Bounds on the spin states of a ligand-centred triangle of three spin-1/2 ions

The cluster has five orbitals and seven electrons, with model parameters in eV:
- ions A, B and C: orbital d₁ at ε = −4; U = 8
- ligand L: orbitals x and y at ε = −8; U = 4, J = 0.8
Each atom has Σ εᵢnᵢ + U Σ nᵢ↑nᵢ↓, plus Kanamori's (U − 5J/2)nᵢnⱼ − 2J Sᵢ·Sⱼ + J(c†ᵢ↑c†ᵢ↓cⱼ↓cⱼ↑ + h.c.) for each pair of its orbitals. The hopping −t Σσ (c†ᵢσ cⱼσ + h.c.) has t = 1.2 for A(d₁)–L(x); t = −0.6 for B(d₁)–L(x) and C(d₁)–L(x); t = 1.04 for B(d₁)–L(y); t = −1.04 for C(d₁)–L(y).

E(S) is this finite model's lowest energy with total spin S, measured from −28 eV, the rounded minimum without hopping. Which spin is lowest, and how much of the Hilbert space does a proof need?

Bounds are rounded outwards (lower ones down, upper ones up, after a tiny safety margin that can shift even round values). Unless stated otherwise, differences and percentages come from the printed numbers.

Write n(s) for an atom with n electrons and spin s. The atomic multiplets used below are
- A, B and C: 0(0) at 0; 1(1/2) at −4; 2(0) at 0
- L: 1(1/2) at −8; 2(1) at −14.4; 2(0) at −12.8 and −11.2; 3(1/2) at −16; 4(0) at −16

Sort the states of spin S into classes by the multiplet on each atom, merging classes that differ by a symmetry of the bond pattern. If a state's parts have lengths xₖ, then ⟨H⟩ ≥ Σ fₖxₖ² − 2Σ τₖₗxₖxₗ, where fₖ is class k's atomic energy and τₖₗ, for l < k, is the norm of the hopping between two classes. So this comparison matrix's lowest eigenvalue bounds E(S) from below. The matrix has eight classes for S = 1/2 and three classes for S = 3/2.

class | A B C L | f | τ to earlier rows, S = 1/2 | τ to earlier rows, S = 3/2 | x² at the bound, S = 1/2 | true weight
1 | 1(1/2) 1(1/2) 1(1/2) 4(0) | 0 | – | – | 0.748 | 0.806
2 | 2(0) 1(1/2) 1(1/2) 3(1/2) | 4 | 2.08 to 1 | 2.08 to 1 | 0.222 | 0.183
3 | 2(0) 1(1/2) 0(0) 4(0) | 8 | 1.90 to 2 | no such state | 0.011 | 0.002
4 | 2(0) 2(0) 1(1/2) 2(1) | 9.6 | 1.80 to 2 | 2.08 to 2 | 0.007 | 0.004
5 | 2(0) 2(0) 1(1/2) 2(0) | 11.2 | 1.90 to 2 | no such state | 0.006 | 0.004
6 | 2(0) 2(0) 0(0) 3(1/2) | 12 | 1.47 to 3, 1.47 to 4, 0.849 to 5 | no such state | 0.0009 | 0.0002
7 | 2(0) 2(0) 1(1/2) 2(0) | 12.8 | 1.90 to 2, 0.849 to 6 | no such state | 0.005 | 0.0009
8 | 2(0) 2(0) 2(0) 1(1/2) | 20 | 1.80 to 4, 1.47 to 5, 1.04 to 7 | no such state | 0.0003 | 0.0001

With their entries unrounded, the matrices' lowest eigenvalues are at least −1.134 and −0.952. Next, keep all states below a cut in f. Alone they give an upper bound. Keeping their coupling to the rest, whose own block is replaced by floors from its comparison matrix, gives a lower bound. For S = 1/2 the cuts keep 2, 14, 23 and 38 of 40 states. The last row is a verified diagonalization, and the others took 0.07 s in all.

method | E(1/2) | E(3/2)
classes by charge alone | ≥ −1.091 | ≥ −0.952
classes by multiplet | ≥ −1.134 | ≥ −0.952
cut at 1 eV | [−1.134, 0.001] | [−0.952, 0.001]
cut at 6 eV | [−1.027, −0.884] | [−0.952, −0.884]
cut at 10 eV | [−0.992, −0.932] | [−0.952, −0.951]
cut at 16 eV | [−0.989, −0.986] | [−0.952, −0.951]
all states | [−0.9889, −0.9888] | [−0.9519, −0.9518]

For S = 1/2 the multiplet bound misses the last row's upper end by 0.1452 eV, or 15% of |E(1/2)|, which measures the gain from hopping. Making the true state's couplings between classes all negative accounts for 0.2% of the unrounded slack; that part is interference around loops of classes. Finer classes needn't help: for S = 1/2, splitting the charge classes by multiplet lowers the bound. The ground state is a doublet, and the quartet is 36.9 to 37.1 meV higher. Given its upper bound, the rows down to classes by charge alone already exclude the other spin shown.

With every hopping scaled, the bound by multiplet and a numerical eigenvector give these brackets.

factor | E(1/2) | E(3/2) | width/|E(1/2)|
0.25 | [−0.06788, −0.06708] | [−0.06690, −0.06689] | 1.2%
0.5 | [−0.275, −0.263] | [−0.26039, −0.26038] | 4.6%
1.5 | [−2.563, −2.065] | [−1.91748, −1.91747] | 24%
2 | [−4.411, −3.411] | [−3.04556, −3.04555] | 29%